Effective mass along ∇x from the ground state's density, in a body-centred tetragonal lattice with space group I4/mmm

In the infinite continuum, H = −∇² + (∇²√ρ)/√ρ has ground state √ρ, where

ρ = 1 − 0.3 C₁
C₁ = cos x cos z + cos y cos z

The coordinates are the phases of the reciprocal basis vectors, in which ∇² = ∂x² + ∂y² + 1.5∂z². For small k along ∇x the lowest band is φ|k|². Bound φ = m/m*, which is also a mean-field condensate's superfluid fraction at this density.

Bounds are rounded outwards (lower ones down, upper ones up). Percentages come from the printed numbers.

For periodic u, the state √ρ exp(iκ(x + u)) has energy κ²J, where J = ⟨ρ|∇(x + u)|²⟩ is a mean over the cell. The best u is exact to order κ², so φ = min J. Term by term, 0.4 ≤ ρ ≤ 1.6, so φ ≥ 0.4. By Cauchy–Schwarz, any conserved current also gives a lower bound. A uniform one gives φ ≥ 1/⟨1/ρ⟩ ≥ 0.94, and straight streamlines (Leggett) the mean of each line's harmonic mean, φ ≥ 0.97. At fixed x, ρ averages to 1, so no u(x) improves on φ ≤ 1.

Any u has a residual r = ∇·ρ∇(x + u), and correcting it would lower J by exactly ⟨r (−∇·ρ∇)⁻¹ r⟩. Replacing ρ there by its extremes puts the minimum between J − R/0.4 and J − R/1.6, where R = ⟨r (−∇²)⁻¹ r⟩. These five waves are needed, with −∇²f = tf:

wave | t | mean square
f₁ = sin x cos z | 2.5 | 1/4
f₂ = sin x cos y | 2 | 1/4
f₃ = sin 2x | 4 | 1/2
f₄ = sin x cos y cos 2z | 8 | 1/8
f₅ = sin 2x cos 2z | 10 | 1/4

∇x·∇C₁ = −f₁. So u = 0 has r = 0.3 f₁ and R = 0.3²×(1/4)/2.5 ≈ 0.009000, giving 0.9775 ≤ φ ≤ 0.9944. Next vary u in f₁.

−∇·(C₁∇f₁) = (1/2) f₂ + (1/2) f₃ + 2 f₄ + (5/4) f₅

With coefficient c₁, J = 1 − 0.15 c₁ + 0.625 c₁². Near its minimum, u = 0.12 f₁ has J ≈ 0.991000 and
r = 0.018 f₂ + 0.018 f₃ + 0.072 f₄ + 0.045 f₅.
Then R ≈ 0.000213 (38% from f₄, 24% from f₅, 19% from f₃ and the rest from f₂), so 0.99046 ≤ φ ≤ 0.99087. The best u has the symmetry of ∇x·∇ρ, and all such waves up to a cutoff give:

symmetrized waves in u | J ≤ | φ ≥ | φ ≤ | width/(1 − φ) | time
2 with t ≤ 2.5 | 0.99096 | 0.99052 | 0.99086 | 3.7% | 0.9 ms
5 with t ≤ 6.5 | 0.99092 | 0.99056 | 0.99083 | 2.9% | 0.8 ms
11 with t ≤ 10.5 | 0.990773 | 0.990758 | 0.990769 | 0.12% | 13 ms
25 with t ≤ 20 | 0.9907668 | 0.9907650 | 0.9907664 | 0.015% | 1 ms
59 with t ≤ 38.5 | 0.99076597 | 0.99076591 | 0.99076596 | 0.00054% | 2 ms

So 1.00932010 ≤ m*/m ≤ 1.00932016. Second order in ρ − 1 gives 1 − 0.009000, which is provably too high, by about 2.5% of 1 − φ. Along ∇z, φ lies in [0.97187, 0.97188], so that direction is heavier.

Changing the modulation gives:

ρ | second order | certified φ
1 − 0.15 C₁ | 0.99775 | [0.99773, 0.99774]